A sum of squares for the cluster model in a field on a triangle with a tail

Each site has a spin ½ with Pauli matrices X, Y, Z, and a string is a product of these. Enclose the lowest eigenvalue E₀ of
  (a) H = −2X₁Z₂Z₃ − 2Z₁X₂Z₃ − 2Z₁Z₂X₃Z₄ − 2Z₃X₄ − Y₁ − Y₂ − Y₃ − Y₄
  (b) H = −X₁Z₂Z₃ − Z₁X₂Z₃ − 4Z₁Z₂X₃Z₄ − Z₃X₄ − X₁ − X₂ − X₃ − X₄

Bounds are rounded outwards (lower ones down, upper ones up). Unless stated otherwise, percentages come from the rounded numbers as printed.

(a) Giving each term its own lowest eigenvalue, E₀ ≥ −12. The aim is to write the energy as a constant plus squares A†A, whose means cannot be negative. H is unchanged by the site permutation (1 2). Average the ground state over the group that this generates, and write ≃ between operators that then have equal means. Then H ≃ −4Z₁X₂Z₃ − 2Z₁Z₂X₃Z₄ − 2Z₃X₄ − 2Y₁ − Y₃ − Y₄. In A†A, two strings with real coefficients leave a cross term only if they commute, and a relative factor i reverses that. Take
  A₁ = 3 − 3Z₁Z₂X₃Z₄ − Y₄ − iX₁Z₂X₃Z₄
    A₁†A₁ = 20 − 18Z₁Z₂X₃Z₄ − 6Y₄ − 6Y₁ − 2X₁Z₂X₃X₄ ≃ 20 − 18Z₁Z₂X₃Z₄ − 6Y₄ − 6Y₁ − 2Z₁X₂X₃X₄
  A₂ = 3 − 12Y₃ + iX₄ + 7iZ₁X₂X₃ + 5iX₁Z₂X₃ + 4Z₁Z₂X₃
    A₂†A₂ = 244 − 72Y₃ + 24Z₁Z₂X₃ − 168Z₁X₂Z₃ − 120X₁Z₂Z₃ + 14Z₁X₂X₃X₄ + 10X₁Z₂X₃X₄ + 70Y₁Y₂ − 56Y₂ − 40Y₁ ≃ 244 − 72Y₃ + 24Z₁Z₂X₃ − 288Z₁X₂Z₃ + 24Z₁X₂X₃X₄ + 70Y₁Y₂ − 96Y₁
  A₃ = 6Z₄ + iX₄ − 6iZ₃Y₄ − Z₁Z₂Y₃Y₄
    A₃†A₃ = 74 − 12Y₄ − 72Z₃X₄ − 2Z₁Z₂Y₃Z₄ − 12Z₁Z₂X₃
Let W = 8A₁†A₁ + A₂†A₂ + 2A₃†A₃, and compare it with the energy term by term:
operator | coefficient in W | in 72H
Z₁X₂Z₃ | −288 | −288
Z₁Z₂X₃Z₄ | 8·(−18) = −144 | −144
Z₃X₄ | 2·(−72) = −144 | −144
Y₁ | 8·(−6) − 96 = −144 | −144
Y₃ | −72 | −72
Y₄ | 8·(−6) + 2·(−12) = −72 | −72
Z₁X₂X₃X₄ | 8·(−2) + 24 = 8 | 0
Z₁Z₂X₃ | 24 + 2·(−12) = 0 | 0
Y₁Y₂ | 70 | 0
Z₁Z₂Y₃Z₄ | 2·(−2) = −4 | 0
1 | 8·20 + 244 + 2·74 = 552 | 0
So 72H ≃ W − 552 − 8Z₁X₂X₃X₄ − 70Y₁Y₂ + 4Z₁Z₂Y₃Z₄. As ⟨W⟩ ≥ 0 and no string's mean exceeds 1 in size, E₀ ≥ (−552 − 8 − 70 − 4)/72 = −317/36 ≥ −8.8056.

For an upper bound, start from the state with Z₁X₂Z₃ = X₁Z₂Z₃ = Z₃X₄ = Z₁Z₂X₃Z₄ = 1. With c = cos θ and s = sin θ, U = exp(iθG/2) has U†PU = cP + i·sPG if P anticommutes with G. Apply U in turn for
  G = Z₁Z₂Z₃, c₁ = 24/25, s₁ = −7/25
  G = Z₃Z₄, c₂ = 24/25, s₂ = −7/25
Only products of the fixed strings have nonzero means in the starting state, so ⟨X₁Z₂Z₃⟩ = ⟨Z₁X₂Z₃⟩ = c₁ = 24/25, ⟨Z₁Z₂X₃Z₄⟩ = c₁c₂ = 576/625, ⟨Z₃X₄⟩ = c₂ = 24/25, ⟨Y₁⟩ = ⟨Y₂⟩ = −s₁ = 7/25, ⟨Y₃⟩ = 0, ⟨Y₄⟩ = −s₂ = 7/25. This gives ⟨H⟩ = −2·(24/25) − 2·(24/25) − 2·(576/625) − 2·(24/25) − 7/25 − 7/25 − 7/25 = −8.4432.

Hence −8.8056 ≤ E₀ ≤ −8.4432, a gap of 4.3% of the trial energy's depth below the spectrum's mean (at 0). Numerically (uncertified) E₀ ≈ −8.5389, so the lower bound has 74% of the slack. Of the unrounded lower bound's slack in the ground state, in shares rounded to add up, the squares in turn hold 7%, 16%, 14%, and the leftover terms 63%.

(b) Term by term, E₀ ≥ −11. Average as before. Then H ≃ −2Z₁X₂Z₃ − 4Z₁Z₂X₃Z₄ − Z₃X₄ − 2X₁ − X₃ − X₄. Take
  A₁ = 2X₁ − 10Z₂ − 2iY₁ + 4iY₂ + 2Z₁X₂ + X₁Z₂ + 8Z₁X₃Z₄
    A₁†A₁ = 193 − 40X₁Z₂ + 8Z₁ + 4Z₂ − 80X₂ − 20X₁ − 160Z₁Z₂X₃Z₄ − 12Y₁Y₂ − 12Z₁Z₂ − 32X₁X₃Z₄ + 32X₂X₃Z₄ ≃ 193 − 40Z₁X₂ + 12Z₁ − 100X₁ − 160Z₁Z₂X₃Z₄ − 12Y₁Y₂ − 12Z₁Z₂
  A₂ = 5 − 4Z₁Z₂X₃Z₄ − X₂ − 3X₄ + 2Z₁X₂
    A₂² = 55 − 40Z₁Z₂X₃Z₄ − 10X₂ − 30X₄ + 20Z₁X₂ + 6X₂X₄ − 4Z₁ − 12Z₁X₂X₄ ≃ 55 − 40Z₁Z₂X₃Z₄ − 10X₁ − 30X₄ + 20Z₁X₂ + 6X₁X₄ − 4Z₁ − 12Z₁X₂X₄
  A₃ = 1 − 5X₁Z₂Z₃ − Z₂ + 2iZ₁Y₂Z₃ + 2iX₁Z₂Y₃ + 2Y₁Y₂ − X₂Z₃ + 2X₁Z₂X₄
    A₃†A₃ = 44 − 10X₁Z₂Z₃ − 2Z₂ + 4Y₁Y₂ − 2X₂Z₃ + 4X₁Z₂X₄ + 2X₁Z₃ − 20X₃ − 24Z₁X₂Z₃ − 20Z₃X₄ − 4X₁X₄ + 4Z₁Z₂ + 8Z₁X₂X₄ ≃ 44 − 34Z₁X₂Z₃ − 2Z₁ + 4Y₁Y₂ + 12Z₁X₂X₄ − 20X₃ − 20Z₃X₄ − 4X₁X₄ + 4Z₁Z₂
Let W = A₁†A₁ + 2A₂² + 3A₃†A₃:
operator | in W | in 60H
Z₁X₂Z₃ | 3·(−34) = −102 | −120
Z₁Z₂X₃Z₄ | −160 + 2·(−40) = −240 | −240
Z₃X₄ | 3·(−20) = −60 | −60
X₁ | −100 + 2·(−10) = −120 | −120
X₃ | 3·(−20) = −60 | −60
X₄ | 2·(−30) = −60 | −60
Z₁X₂ | −40 + 2·20 = 0 | 0
Z₁ | 12 + 2·(−4) + 3·(−2) = −2 | 0
Y₁Y₂ | −12 + 3·4 = 0 | 0
Z₁Z₂ | −12 + 3·4 = 0 | 0
X₁X₄ | 2·6 + 3·(−4) = 0 | 0
Z₁X₂X₄ | 2·(−12) + 3·12 = 12 | 0
1 | 193 + 2·55 + 3·44 = 435 | 0
So 60H ≃ W − 435 − 18Z₁X₂Z₃ + 2Z₁ − 12Z₁X₂X₄. Thus E₀ ≥ (−435 − 18 − 2 − 12)/60 = −467/60 ≥ −7.7834.

For an upper bound, start from the state with Z₁X₂Z₃ = X₁Z₂Z₃ = Z₃X₄ = Z₁Z₂X₃Z₄ = 1. Apply U in turn for
  G = Y₃X₄, c₁ = 24/25, s₁ = −7/25
  G = Z₁Z₂X₃Y₄, c₂ = 24/25, s₂ = −7/25
  G = X₁Y₂Z₃, c₃ = 40/41, s₃ = −9/41
  G = Y₁X₂Z₃, c₄ = 40/41, s₄ = −9/41
Then ⟨X₁Z₂Z₃⟩ = c₁c₃ = 192/205, ⟨Z₁X₂Z₃⟩ = c₁c₄ = 192/205, ⟨Z₁Z₂X₃Z₄⟩ = c₂c₃c₄ = 1536/1681, ⟨Z₃X₄⟩ = c₁ = 24/25, ⟨X₁⟩ = −c₁s₄ = 216/1025, ⟨X₂⟩ = −c₁s₃ = 216/1025, ⟨X₃⟩ = −s₁c₃c₄ = 448/1681, ⟨X₄⟩ = −s₂ = 7/25. This gives ⟨H⟩ = −192/205 − 192/205 − 4·(1536/1681) − 24/25 − 216/1025 − 216/1025 − 448/1681 − 7/25 ≤ −7.4561.

Hence −7.7834 ≤ E₀ ≤ −7.4561, a gap of 4.4% of the trial energy's depth below the spectrum's mean (at 0). Numerically E₀ ≈ −7.5524, so the lower bound has 71% of the slack. The squares hold 22%, 14%, 23%, and the leftover terms 41%.